4-state Potts model on the pyrochlore lattice, with J₁, J₃ and J₃′

The infinite pyrochlore lattice has sites (0,0,0), (1,1,0), (1,0,1), (0,1,1), repeated with periods (2,2,0), (2,0,2) and (0,2,2), with metric R² = x² + y² + z². Each site has one of 4 colours s, and H = Σ J δ(sᵢ, sⱼ), counting each pair once, with couplings labelled by symmetry class.

class | R² | example | pairs per site
1 | 2 | (0,0,0) to (1,1,0) | 3
3 | 8 | (0,0,0) to (−2,2,0), no site at its midpoint | 3
3′ | 8 | (0,0,0) to (2,2,0), a site at its midpoint | 3

Bound the ground-state energy per site, E₀, for (J₁, J₃, J₃′) = (−2, 1, −1), (4, 3, −2), (4, 3, −4) and (6, −1, 2).

With spatial averages P = ⟨δ(sᵢ, sⱼ)⟩, the energy per site is E = 3J₁P₁ + 3J₃P₃ + 3J₃′P₃′. An inequality that holds in every state of a small cluster can be averaged over all the cluster's symmetry images. That makes it a linear constraint on these moments in any configuration, periodic or not. Below, a, b, c, … are the values on a cluster's sites, in order, and brackets give the classes of their pairs. Each step adds a constraint that the last optimum violates, and minimizes E again. The steps were picked from a wider search, with the final certificate known.

For (−2, 1, −1), E = −6P₁ + 3P₃ − 3P₃′. Term by term, E ≥ −9 at the moments (P₁, P₃, P₃′) = (1, 0, 1).
On the equilateral triangle a (0,0,0), b (2,2,0), c (2,0,2) [bc in class 3; ab, ac in 3′], weights −1, 1, 1 give ⟨Σ N²⟩ = 3 + 2P₃ − 4P₃′ ≥ 1, or L₁ = 1 + P₃ − 2P₃′ ≥ 0. Here N is the total weight of the sites of one colour, and 4 integers with a given sum have the least Σ N² when as equal as possible. It was −1 at the last optimum; now linear programming gives E ≥ −15/2 at (1, 0, 1/2).
On the straight row a (0,0,0), b (1,1,0), c (2,2,0) [ab, bc in 1; ac in 3′], weights 1, −1, 1 give ⟨Σ N²⟩ = 3 − 4P₁ + 2P₃′ ≥ 1, or L₂ = 1 − 2P₁ + P₃′ ≥ 0. It was −1/2; now E ≥ −6 at (1, 1, 1).
The certificate is E + 6 = 3L₁ + 3L₂, in which no term is negative. From above, a search of periodic cells suggests colour 1 everywhere. Per cell 12 of 12, 12 of 12 and 12 of 12 pairs are alike, which matches the optimum, so E₀ = −6.
Relative to the ordering energy (a uniformly random configuration’s energy minus this one’s), −3/2 + 6 = 9/2, the gap went 67%, 33%, 0, and dropping one constraint reopens it to 67% (L₁) or 33% (L₂). For general couplings the multipliers are 3J₃ on L₁, 6J₃ + 3J₃′ on L₂ and −3J₁ − 12J₃ − 6J₃′ on (1 − P₁). Varying J₃′ alone, the proof holds for −2 ≤ J₃′ ≤ −1.

For (4, 3, −2), E = 12P₁ + 9P₃ − 6P₃′. With L₁ and L₂, E ≥ −3 at (0, 0, 1/2).
On the regular tetrahedron a (0,0,0), b (2,2,0), c (2,0,2), d (0,2,2) [bc, bd, cd in 3; ab, ac, ad in 3′], weights −1, 1, 1, 1 give ⟨Σ N²⟩ = 4 + 6P₃ − 6P₃′ ≥ 1+1, or L₃ = 1 + 3P₃ − 3P₃′ ≥ 0. It was −1/2; now E ≥ −2 at (0, 0, 1/3).
The certificate is E + 2 = 2L₃ + 12P₁ + 3P₃. Take colour 1 at (0,0,0), (2,3,1), (0,5,1), (1,2,3); colour 2 at (2,2,0), (1,5,0), (1,0,1), (1,3,2); colour 3 at (0,4,0), (0,1,1), (3,2,1), (0,3,3); otherwise colour 4, with periods (2,0,2), (2,4,−2), (−2,4,2) (16-site cell). Per cell 0 of 48, 8 of 48 and 24 of 48 pairs are alike, and the moments are (0, 1/6, 1/2), so −2 ≤ E₀ ≤ −3/2. The gap, 3·(1/6) = 1/2, comes from P₃ = 1/6. The search did not close it.
Relative to the ordering energy, 15/4 + 3/2 = 21/4, the gap went 29%, 9.5%, and dropping one constraint widens it to 29% (L₃). The simpler choice of colour 1 where 5x + 3y + z ≡ 0 mod 12; colour 2 for 4; colour 3 for 2, 6, 10; otherwise colour 4 (12-site cell) has moments (0, 5/12, 1/3), so the certificate's nonzero terms are L₃ = 5/4 and P₃ = 5/12, and it lies 2·(5/4) + 3·(5/12) = 15/4 above the lower bound.

For (4, 3, −4), E = 12P₁ + 9P₃ − 12P₃′. With L₁ to L₃, E ≥ −5 at (0, 1/3, 2/3).
The certificate is E + 5 = 3L₁ + 2L₃ + 12P₁. Take colour 1 at (1,5,0), (1,0,1), (1,3,2), (−1,0,3); colour 2 at (0,3,−1), (0,0,0), (0,5,1), (0,2,2); colour 3 at (1,1,0), (1,4,1), (−1,1,2), (1,2,3); otherwise colour 4, with periods (2,−2,0), (2,2,4), (2,2,−4) (16-site cell). Per cell 0 of 48, 16 of 48 and 32 of 48 pairs are alike, which matches the optimum, so E₀ = −5.
Relative to the ordering energy, 9/4 + 5 = 29/4, dropping one constraint reopens the gap to 14% (L₁) or 14% (L₃). As P₃′ = 2/3 − L₁ + (1/3)L₃, any configuration within ε of E₀ has 2/3 − (1/3)ε ≤ P₃′ ≤ 2/3 + (1/6)ε.

For (6, −1, 2), E = 18P₁ − 3P₃ + 6P₃′. With L₁ to L₃, E ≥ −3 at (0, 1, 0).
On a (3,0,−1), b (0,0,0), c (1,1,0), d (2,2,0) [bc, cd in 1; ac, ad in a further class 2, with R² = 6; bd in 3′; ab in a further class 4, with R² = 10], weights −1, 1, 1, 1 give ⟨Σ N²⟩ = 4 + 4P₁ + 2P₃′ − 4P₂ − 2P₄ ≥ 1+1, or 1 + 2P₁ + P₃′ − 2P₂ − P₄ ≥ 0. On a (4,0,0), b (1,1,0), c (1,0,1), d (3,2,1), e (3,1,2) [bc, de in 1; ad, ae, bd, ce in 2; be, cd in 3; ab, ac in 4], weights 1, 1, 1, −1, −1 give ⟨Σ N²⟩ = 5 + 4P₁ − 4P₃ − 8P₂ + 4P₄ ≥ 1, or 1 + P₁ − P₃ − 2P₂ + P₄ ≥ 0. On a (2,1,−1), b (1,2,−1), c (0,0,0), d (1,1,0), e (2,2,0), f (1,0,1), g (0,1,1) [ab, ad, ae, bd, be, cd, cf, cg, de, df, dg, fg in 1; ac, af, bc, bg, ef, eg in 2; ag, bf, ce in 3′], unit weights give ⟨Σ N²⟩ = 7 + 24P₁ + 6P₃′ + 12P₂ ≥ 4+4+4+1, or −1 + 4P₁ + P₃′ + 2P₂ ≥ 0. Adding these three with weights 1, 1 and 2 cancels P₂ and P₄ and leaves L₄ = 11P₁ − P₃ + 3P₃′ ≥ 0. It was −1; now E ≥ −15/11 at (1/11, 1, 0).
On a (4,0,0), b (1,1,0), c (1,0,1), d (3,2,1), e (3,1,2) [bc, de in 1; ad, ae, bd, ce in 2; be, cd in 3; ab, ac in 4], weights 1, 1, 1, −1, −1 give ⟨Σ N²⟩ = 5 + 4P₁ − 4P₃ − 8P₂ + 4P₄ ≥ 1, or 1 + P₁ − P₃ − 2P₂ + P₄ ≥ 0. On a (3,0,−1), b (3,−1,0), c (0,0,0), d (1,1,0), e (2,2,0), f (1,0,1) [ab, cd, cf, de, df in 1; ad, ae, bf, ef in 2; af, bd in 3; ce in 3′; ac, bc, be in 4], weights −1, −1, 1, 1, 1, 1 give ⟨Σ N²⟩ = 6 + 10P₁ − 4P₃ + 2P₃′ − 4P₂ − 6P₄ ≥ 1+1, or 2 + 5P₁ − 2P₃ + P₃′ − 2P₂ − 3P₄ ≥ 0. On a (2,1,−1), b (1,2,−1), c (0,0,0), d (1,1,0), e (2,2,0), f (1,0,1), g (0,1,1) [ab, ad, ae, bd, be, cd, cf, cg, de, df, dg, fg in 1; ac, af, bc, bg, ef, eg in 2; ag, bf, ce in 3′], unit weights give ⟨Σ N²⟩ = 7 + 24P₁ + 6P₃′ + 12P₂ ≥ 4+4+4+1, or −1 + 4P₁ + P₃′ + 2P₂ ≥ 0. Adding these three with weights 3, 1 and 4 cancels P₂ and P₄ and leaves L₅ = 1 + 24P₁ − 5P₃ + 5P₃′ ≥ 0. It was −20/11; now E ≥ −15/31 at (1/31, 11/31, 0).
The certificate is E + 15/31 = (18/31)L₄ + (15/31)L₅ + (57/31)P₃′. Take colour 1 at (0,0,0), (3,2,1), (1,3,2), (2,1,3); colour 2 at (1,1,0), (2,3,1), (0,2,2), (3,0,3); colour 3 at (3,3,0), (0,1,1), (2,0,2), (1,2,3); otherwise colour 4, with periods (4,0,0), (0,4,0), (0,0,4) (16-site cell). Per cell 0 of 48, 0 of 48 and 0 of 48 pairs are alike, and the moments are (0, 0, 0), so −15/31 ≤ E₀ ≤ 0. The gap, (15/31)·1 = 15/31, comes from L₅ = 1. The search did not close it.
Relative to the ordering energy, 21/4, the gap went 57%, 26%, 9.2%, and dropping one constraint widens it to 11% (L₄) or 26% (L₅). The simpler choice of colour 1 where 5x + 3y + z ≡ 0 mod 12; colour 2 for 4; colour 3 for 2, 6, 10; otherwise colour 4 (12-site cell) has moments (0, 5/12, 1/3), so the certificate's nonzero terms are L₄ = 7/12, L₅ = 7/12 and P₃′ = 1/3, and it lies (18/31)·(7/12) + (15/31)·(7/12) + (57/31)·(1/3) = 153/124 above the lower bound.

The searches whose results were kept took 0.5 s.